Bosons with pair hopping on the chain of linked squares at filling 1/2

Each site of the infinite chain of linked squares (rings ABAB, each joined to the next by a link between A sites) holds any number of bosons, n = b†b. An A site (1/2 of all) has 2 ring bonds and 1 link bond, and a B site has 2 ring bonds.
H = −Σ_ring K_ij − 0.1 Σ_link K_ij + Σ u_i, with K_ij = b_i†b_j + ½b_i†²b_j² + h.c. and u = 2n(n − 1).
Bound e, the lowest energy per site at mean density ⟨n⟩ = 1/2.

Bounds and percentage ranges are rounded outwards (lower ends down, upper ends up). Gaps and other percentages come from the printed numbers.

Anderson's bound writes H as a sum of overlapping cluster Hamiltonians h, each at least its lowest level. A chemical potential handles the density: replacing u by v = u + 1.3n shifts e by 0.65. Each h conserves N = Σ n, so small N can be diagonalized (levels at or near the minimum are rounded down, to certified floors). For the tail of large N, h is bounded by a sum of one-site floors, since K_ij ≤ κ_i + κ_j with κ = ½n + ½n².
A ring bond, from A to B, has h = −K₁₂ + (10/21)v₁ + ½v₂. On |0, 2⟩, |1, 1⟩, |2, 0⟩ it is [3.3, −√2, −1; −√2, 533/420, −√2; −1, −√2, 22/7]. For N = 0…2 the lowest levels are 0, −0.3656, −0.3112. For whole n the floor is (19/42)n² − (5/6)n ≥ 0.6n − 37/35 on A and 0.5n² − 0.85n ≥ 0.6n − 0.95 on B, so h ≥ 0.6N − 281/140, which is at least −0.20715 from N = 3 on.
A link bond has h = −0.1K₁₂ + (1/21)(v₁ + v₂). On |1, 1⟩, |2, 0⟩ (symmetrized) it is [13/105, −0.2; −0.2, 3/14]. For N = 0…2 the lowest levels are 0, −0.0381, −0.036. For whole n the floor is (19/420)n² − (1/12)n ≥ 0.04n − 41/525 on each end, so h ≥ 0.04N − 82/525, which is at least −0.0362 from N = 3 on.
So e ≥ −0.65 − 0.3656 + 1/4 × (−0.0381) ≥ −1.0252.

For the star of bonds around an A site, let h be 0.94u + 1.45n at the centre, plus the mean of 0.95u + 1.48n − 1.92K over its 2 ring neighbours, plus 0.02u + 0.04n − 0.05K for its link neighbour. For N = 0…5 the lowest levels are 0, −0.311, −0.31569, −0.2743, −0.165, 0.0141, and none is below 0.2591 from there to N = 10. For whole n the floor is 0.895n² − 1.415n ≥ 0.2n − 0.72 on the centre, 0.47n² − 0.69n ≥ 0.2n − 0.42 on each of 2 tips and 0.015n² − 0.025n ≥ 0.2n − 0.84 on one tip, so h ≥ 0.2N − 2.4, which is at least −0.2 from N = 11 on.
For the star of bonds around a B site, let h be 0.05u + 0.07n at the centre, plus the mean of 0.04u + 0.06n − 0.08K over its 2 ring neighbours. For N = 0…3 the lowest levels are 0, −0.01001, −0.0043, 0.0204. For whole n the floor is 0.06n² − 0.07n ≥ 0.04n − 0.05 on the centre and 0.02n² − 0.03n ≥ 0.04n − 0.06 on each of 2 tips, so h ≥ 0.04N − 0.17, which is at least −0.01 from N = 4 on.
The stars add up to H with u replaced by u + 1.55n, so e ≥ −0.775 + 1/2 × (−0.31569) + 1/2 × (−0.01001) ≥ −0.9379.

Trial states bound e from above. The best Gutzwiller product of one-site states that was found has probabilities P(0), P(1), … ≈ 0.559, 0.381, 0.055, 0.005, <0.001, … with |⟨b⟩| = 0.70 on A, and 0.570, 0.373, 0.052, 0.005, <0.001, … with |⟨b⟩| = 0.69 on B. From its unrounded amplitudes, on-site energy 0.2791 and hopping −1.1198 give e ≤ −0.8407. Products of clusters of 2 sites, holding 1/2 of the ring bonds, give −0.8509. Matrix-product states of bond dimension 2, 4, 8 and 12 give −0.8917, −0.9093, −0.9111 and −0.9112.

In the table, a cluster's bonds first have equal weights within a class, each with its share of its ends. Then each u, n and bond gets its own weight. The chemical potential is optimized for every entry. Sectors up to the listed N (lower for a row's smaller clusters) are certified one by one, on symmetric states, which hold the lowest level by Perron–Frobenius. A double star is a bond and every bond that touches it. 'With all neighbours' adds every adjacent site, and all bonds among them. A ball of radius 2 has the sites within two steps of one, and their bonds. An asterisk means that the tail's floor is reached, so a higher N could do better. Gaps from the reweighted bounds to −0.9112 are relative to T = 1.05, the size of the hopping energy in the matrix-product state.
clusters | sites | N ≤ | states in the largest sector | e ≥ (equal) | e ≥ (reweighted) | gap | seconds
bonds | 2, 2 | 24 | 25 | −1.0252 | −1.0251 | 11% | 0.2
stars | 4, 3 | 12 | 252 | −0.9372 | −0.9360* | 2.4% | 1
4-rings + link bonds | 4, 2 | 6 | 30 | −0.9353 | −0.9339 | 2.2% | 0.1
double stars | 5, 6 | 18 | 5273 | −0.9282 | −0.9189 | 0.73% | 6
bonds with all neighbours | 5, 6 | 18 | 5273 | −0.9260 | −0.9180* | 0.65% | 5
4-rings with all neighbours | 6 | 18 | 9526 | −0.9185 | −0.9170* | 0.55% | 4
balls of radius 2 | 7, 6 | 21 | 93093 | −0.9199 | −0.9159 | 0.45% | 95

Once averaged over the lattice's symmetries, a state has the same ⟨n⟩, ⟨u⟩ and ⟨K⟩ throughout each class, and reweighting exploits that. The optimum of the equally weighted balls of radius 2 has these uncertified averages:
part | averages | its best share of the class's u or K
α: 1 A site of degree 3 | ⟨n⟩ = 0.50, ⟨u⟩ = 0.15 | 0.49
β: 2 B sites of degree 2 | ⟨n⟩ = 0.50, ⟨u⟩ = 0.14 | 0.80
γ: 1 A site of degree 3 | ⟨n⟩ = 0.57, ⟨u⟩ = 0.21 | 0.10
δ: 1 A site of degree 2 | ⟨n⟩ = 0.52, ⟨u⟩ = 0.15 | 0.29
ε: 2 B sites of degree 1 | ⟨n⟩ = 0.57, ⟨u⟩ = 0.19 | 0.07
2 ring bonds α–β | ⟨K⟩ = 1.04 | 0.48
1 link bond α–γ | ⟨K⟩ = 0.41 | 0.88
2 ring bonds β–δ | ⟨K⟩ = 1.06 | 0.31
2 ring bonds γ–ε | ⟨K⟩ = 1.21 | 0.08
ζ: 2 B sites of degree 2 | ⟨n⟩ = 0.47, ⟨u⟩ = 0.12 | 0.13
η: 2 A sites of degree 3 | ⟨n⟩ = 0.48, ⟨u⟩ = 0.12 | 0.12
κ: 2 A sites of degree 1 | ⟨n⟩ = 0.06, ⟨u⟩ = 0.003 | <0.01
4 ring bonds ζ–η | ⟨K⟩ = 0.98 | 0.13
2 link bonds η–κ | ⟨K⟩ = 0.34 | 0.12
After reweighting, ⟨u⟩ = 0.04 to 0.15 on A sites, ⟨u⟩ = 0.14 on B sites, ⟨K⟩ = 1.05 on ring bonds and ⟨K⟩ = 0.61 on link bonds. Leaving the weights of n, of u or of the bonds unoptimized gives −0.9185, −0.9175 or −0.9186. With all weights free, also making equivalent sites agree on every P(n) up to n = 4 gives −0.9156. Thus −0.9156 ≤ e ≤ −0.9112, and the Gutzwiller bound is too high by 6.7% to 7.2% of T.

With the hopping scaled by s, using reweighted 4-rings + link bonds:
s | e ≥ | Gutzwiller e ≤ | its largest |⟨b⟩|
1/4 | −0.1984 | −0.1467 | 0.57
1/2 | −0.4245 | −0.3375 | 0.64
3/4 | −0.6717 | −0.5728 | 0.68
5/4 | −1.2062 | −1.1296 | 0.71
As e is concave in s, the true hopping energy at s = 1 is at least (−1.2062 + 0.9112)/0.25 = −1.18 and at most (−0.9112 + 0.4245)/0.5 = −0.9734.